Ground-state bootstrap of coupled anharmonic modes

On the whole of ℝ³, with ħ = 1, H = ½(p_x² + p_y² + p_z²) + V and
  V = 0.5x² + x⁴ + 0.5y² + 0.5y⁴ + 0.5z² + z⁴ − 2xy² − 0.25xyz.
Bound the ground energy E₀ on both sides.

Bounds, including derived ones, are rounded outwards (lower ones down, upper ones up). Widths, growth factors and percentages come from the printed numbers, and keep two significant digits.

The ground state is invariant under (y, z) → (−y, −z). The partial derivatives of V are
  V_x = 4x³ − 2y² − 0.25yz + x
  V_y = 2y³ − 4xy − 0.25xz + y
  V_z = 4z³ − 0.25xy + z
Stationarity, ⟨[H, O]⟩ = 0, gives
  O = xp_x: ⟨p_x²⟩ = 4⟨x⁴⟩ − 2⟨xy²⟩ − 0.25⟨xyz⟩ + ⟨x²⟩
  O = yp_y: ⟨p_y²⟩ = 2⟨y⁴⟩ − 4⟨xy²⟩ − 0.25⟨xyz⟩ + ⟨y²⟩
  O = zp_z: ⟨p_z²⟩ = 4⟨z⁴⟩ − 0.25⟨xyz⟩ + ⟨z²⟩
  O = p_x: 4⟨x³⟩ − 2⟨y²⟩ − 0.25⟨yz⟩ + ⟨x⟩ = 0
  O = yp_z − zp_y: −2⟨y³z⟩ + 4⟨yz³⟩ − 0.25⟨xy²⟩ + 4⟨xyz⟩ + 0.25⟨xz²⟩ = 0
So E₀ = ⟨ε⟩, with ε = 3x⁴ + 1.5y⁴ + 3z⁴ − 5xy² − 0.625xyz + x² + y² + z².

Every state has ⟨O†O⟩ ≥ 0, and the ground state also has ⟨O†[H, O]⟩ ≥ 0, as O cannot lower its energy. For O = ∂_x + W, with a polynomial W, these are ⟨P⟩ ≥ 0 and ⟨N⟩ ≥ 0, where
  P = xV_x + W² − W_x, N = ½V_xx − 2WV_x + 0.5|∇W|², and likewise in the other variables.

From below:
  O = ∂_x + 1.4x + 0.5x² − 0.9y²: P₁ = 4.25x⁴ − 0.9x²y² + 0.81y⁴ + 1.4x³ − 4.52xy² − 0.25xyz + 2.96x² − x − 1.4
  O = ∂_y + 1.1y − 0.4xy − 0.1xz: P₂ = 0.16x²y² + 0.08x²yz + 0.01x²z² + 2y⁴ − 4.88xy² − 0.47xyz + 2.21y² + 0.4x − 1.1
  O = ∂_z + 1.5z − 0.1xy: P₃ = 0.01x²y² + 4z⁴ − 0.55xyz + 3.25z² − 1.5
  ε − 0.5P₁ − 0.5P₂ − 0.5P₃ = 0.875x⁴ + 0.365x²y² − 0.04x²yz − 0.005x²z² + 0.095y⁴ + z⁴ − 0.7x³ − 0.3xy² + 0.01xyz − 0.48x² − 0.105y² − 0.625z² + 0.3x + 2
This equals 1.76 + Σ vᵀGv, where the positive pivots of G's Gaussian elimination show that it is a sum of squares:
  v = (z², yz, y², x², x, 1), G = [1, 0, −0.03, −0.0025, 0, −0.3125; 0, 0.06, 0, −0.02, 0.005, 0; −0.03, 0, 0.095, 0.1465, −0.107, −0.07; −0.0025, −0.02, 0.1465, 0.875, −0.35, −0.33; 0, 0.005, −0.107, −0.35, 0.18, 0.15; −0.3125, 0, −0.07, −0.33, 0.15, 0.24], pivots ≈ 1.0, 0.060, 0.094, 0.64, 0.0063, 0.0082
  v = (xy, y), G = [0.072, −0.043; −0.043, 0.035], pivots ≈ 0.072, 0.0093
Hence E₀ ≥ 1.76.

From above:
  O = ∂_x + 3.5x: N₄ = −28x⁴ + 14xy² + 1.75xyz − x² + 6.625
  O = ∂_y + 2.8y: N₅ = −11.2y⁴ + 22.4xy² + 1.4xyz − 2.6y² − 2x + 4.42
  O = ∂_z + 2.6z: N₆ = −20.8z⁴ + 1.3xyz + 0.8z² + 3.88
  −ε − 0.13N₄ − 0.16N₅ − 0.2N₆ = 0.64x⁴ + 0.292y⁴ + 1.16z⁴ − 0.404xy² − 0.0865xyz − 0.87x² − 0.584y² − 1.16z² + 0.32x − 2.34445
This equals −3.5 + Σ vᵀGv:
  v = (z², y², x², x, 1), G = [1.16, 0, 0, 0, −0.617; 0, 0.292, −0.0135, −0.202, −0.292; 0, −0.0135, 0.64, 0, −0.53; 0, −0.202, 0, 0.19, 0.16; −0.617, −0.292, −0.53, 0.16, 1.15555], pivots ≈ 1.2, 0.29, 0.64, 0.050, 0.024
  v = (xy, z), G = [0.027, −0.04325; −0.04325, 0.074], pivots ≈ 0.027, 0.0047
Hence E₀ ≤ 3.5.

Give weight 1 to x, y and z and weight 2 to each momentum. Both conditions, for all O up to a total weight, and stationarity, for products of two such O, form a semidefinite program in the moments. Its least and greatest ⟨H⟩ bound E₀, and its duals are checked exactly. The width between the bounds is relative to the zero-point energy, E₀ − min V ≈ 2.20.

constraints | free moments | lower | upper | width | seconds
⟨V⟩ with position moments only | 18 | −0.0001 | none | — | 0.02
weight 2, without ⟨O†[H, O]⟩ ≥ 0 | 16 | 1.81 | none | — | 0.04
weight 2 (13 operators) | 24 | 1.81 | 3.25 | 0.65 | 0.05
weight 3 (32 operators) | 68 | 2.1954 | 2.274 | 0.036 | 0.4
weight 4 (71 operators) | 135 | 2.204776 | 2.2062 | 6.5×10⁻⁴ | 5
weight 5 (140 operators) | 274 | 2.20483737 | 2.2048396 | 1.0×10⁻⁶ | 41

Trial states give E₀ ≤ 2.249 (Hartree product) and E₀ ≤ 2.20483755 (24 oscillator states a variable). The bootstrap's upper bound passes the first at weight 4.

With constraints left out at weight 3, each bound's distance from the opposite end of the best interval, [2.20483737, 2.20483755], grows by the factor in brackets:

restriction | lower | upper
⟨O†O⟩ only without momenta | 0.46 (×180) | 2.93 (×10)
⟨O†O⟩ only to weight 2 | 1.81 (×42) | 3.14 (×14)
no O of weight 3 acts on x | 2.04 (×17) | 2.78 (×8.3)
no O of weight 3 acts on y | 2.08 (×13) | 2.75 (×7.9)
no O of weight 3 acts on z | 2.04 (×17) | 2.53 (×4.7)

The same constraints bound other means. The further columns are uncertified.

mean of | certified at weight 3 | a loose optimum at weight 2, without ⟨O†[H, O]⟩ ≥ 0 | Hartree product state
x | [0.178, 0.215] | 0.20 | 0.18
x² | [0.290, 0.322] | 0.38 | 0.28
y² | [0.369, 0.424] | 0.49 | 0.34
z² | [0.2501, 0.2598] | 0.33 | 0.26
x²y² | [0.134, 0.188] | 0.19 | 0.097
yz | [−0.002, 0.017] | 0.011 | 0 within 10⁻⁴
x²z² | [0.072, 0.093] | 0.12 | 0.073
x⁴ | [0.236, 0.270] | 0.19 | 0.21
p_x² | [1.005, 1.057] | 0.83 | 1.02

O = y + 0.05z + 0.43xy + 0.03xz − 0.06x²y has zero mean, ⟨O[H, O]⟩ ≤ 0.6324 and ⟨O²⟩ ≥ 0.4764, so E₁ − E₀ ≤ 1.328 (diagonalization gives 1.236). The variance of y is at least 0.369, so the dipole sum rule makes its polarizability at least 4 × 0.369² ≥ 0.544. A Gaussian with variances 0.24, 0.33 and 0.25, centred at (0.16, 0, 0), gives E₀ ≤ 2.2780, above the best upper bound by 3.3% of the zero-point energy.